Exactly solvable pieces for the mixed-spin (2, 3/2) Heisenberg model on the two-sublattice CdSO₄ net, J = (1, 2/3)

Spins 2 (A sites) and 3/2 (B sites) sit on the infinite CdSO₄ net (layers of parallel chains, stacked crosswise). Its 3D cell has four sites (A1, A2, B1, B2), and B2(−1,1,0) is B2 shifted by (−1,1,0) cells. Each cell's eight bonds form two symmetry classes:
class 1, J₁ = 1: A1–B2, A1–B2(−1,1,0), A2–B1, A2–B1(−1,−1,0) (making chains)
class 2, J₂ = 2/3: A1–B1, A1–B1(0,0,1), A2–B2(−1,0,0), A2–B2(−1,0,−1) (making chains)
H = Σ J Sᵢ·Sⱼ counts each bond once, with ħ = 1. Bound the ground-state energy per site, e.

Decimal bounds are rounded outwards (lower ones down, upper ones up). Gaps and percentages come from the printed numbers.

Let cₖ be the mean of ⟨S·S⟩ over class k. The classes have 1 and 1 bonds per site, so e = c₁ + (2/3)c₂. An operator inequality on a small piece, averaged over its symmetry copies, constrains c₁ and c₂ in any state. Minimizing e under such constraints gives a lower bound. A piece's sites are numbered as listed, and a sum of spins shares its letter with its quantum number.

Single bonds allow −9/2 ≤ c₁, c₂ ≤ 3 for spins 3/2 and 2, so e ≥ −15/2, with the optimum c = (−9/2, −9/2).

Stars.
(a) On the three-arm star {B1, A1, A2, A2(1,1,0)}, K = S₂+S₃+S₄ and T = S₁+K give S₁·K = (1/2)T(T+1) − (1/2)K(K+1) − 15/8, with minimum −21/2 at (K, T) = (6, 9/2) (next −9 at (5, 7/2), then −15/2 at (4, 5/2)). Its bonds 1–3, 1–4 (class 1) and 1–2 (class 2) give 2c₁ + c₂ ≥ −21/2, which the last optimum's −27/2 violates.
(b) On the four-arm star {B1, A1, A2, A1(0,0,−1), A2(1,1,0)}, K = S₂+S₃+S₄+S₅ and T = S₁+K give S₁·K = (1/2)T(T+1) − (1/2)K(K+1) − 15/8, with minimum −27/2 at (K, T) = (8, 13/2) (next −12 at (7, 11/2), then −21/2 at (6, 9/2)). Its bonds 1–3, 1–5 (class 1) and 1–2, 1–4 (class 2) give 2c₁ + 2c₂ ≥ −27/2, which the last optimum's −18 violates.
By (a) and (b), e = (1/3)(2c₁ + c₂) + (1/6)(2c₁ + 2c₂) ≥ −7/2 − 9/4 = −23/4, now at c = (−15/4, −3).

Trial states give upper bounds.
Put B1 and B2 down and A1 and A2 up in every cell. Then 4 of 4 and 4 of 4 bonds are antiparallel, so c = (−3, −3) and e ≤ −5.
On each antiparallel bond, with i up and j down, now apply exp(−2iθ SˣᵢSʸⱼ), and write s = sin θ, u = cos θ. These gates commute, and a partner of spin S shortens a site's mean spin by u^(2S). Summing 2S over a site's partners gives m = 12 (A1, A2) and 16 (B1, B2). With g = uᵐ⁻¹, a gated bond's ⟨S·S⟩ is multiplied by gᵢgⱼ + s(gᵢ + gⱼ):
  c₁ = −3u²⁶ − 3su¹¹ − 3su¹⁵
  c₂ = −3u²⁶ − 3su¹¹ − 3su¹⁵
At s = 0.07, c ≈ (−3.22123, −3.22123) and e ≤ −5.3687.

Each row keeps the pieces above it, except in the last column. Gaps run from the exact fractions above to the −5.3687 of the gated state, relative to its magnitude.
pieces added | inequalities kept for these pieces (the strongest for each left side) | e ≥ | gap | e ≥ from these and single bonds
single bonds | 4 | −7.5000 | 40% | −7.5000
stars | 5 | −5.7500 | 7.1% | −5.7500
Of the inequalities kept in all rows together, three aren't printed above, as no bound in the table needs them.

So −5.7500 ≤ e ≤ −5.3687. The gated state leaves slack 0.8363 in (a) and 0.6151 in (b). Multiplied by 1/3 and 1/6, that is 73% and 27% of the gap of 0.3813. With e ≤ −5.3687, the inequalities above force c₁ ≤ −2.606; −4.144 ≤ c₂ ≤ −1.303.

Varying J₂ alone also uses:
  2c₁ ≥ −15/2, from equal weights on the two-arm star {B1, A2, A2(1,1,0)}
  c₁ + 2c₂ ≥ −21/2, from equal weights on the three-arm star {B1, A1, A2, A1(0,0,−1)}
The bound is then a broken line:
J₂ | optimal c | e ≥
0 to 1 | (−15/4, −3) | −15/4 − 3J₂
1 to 2 | (−3, −15/4) | −3 − (15/4)J₂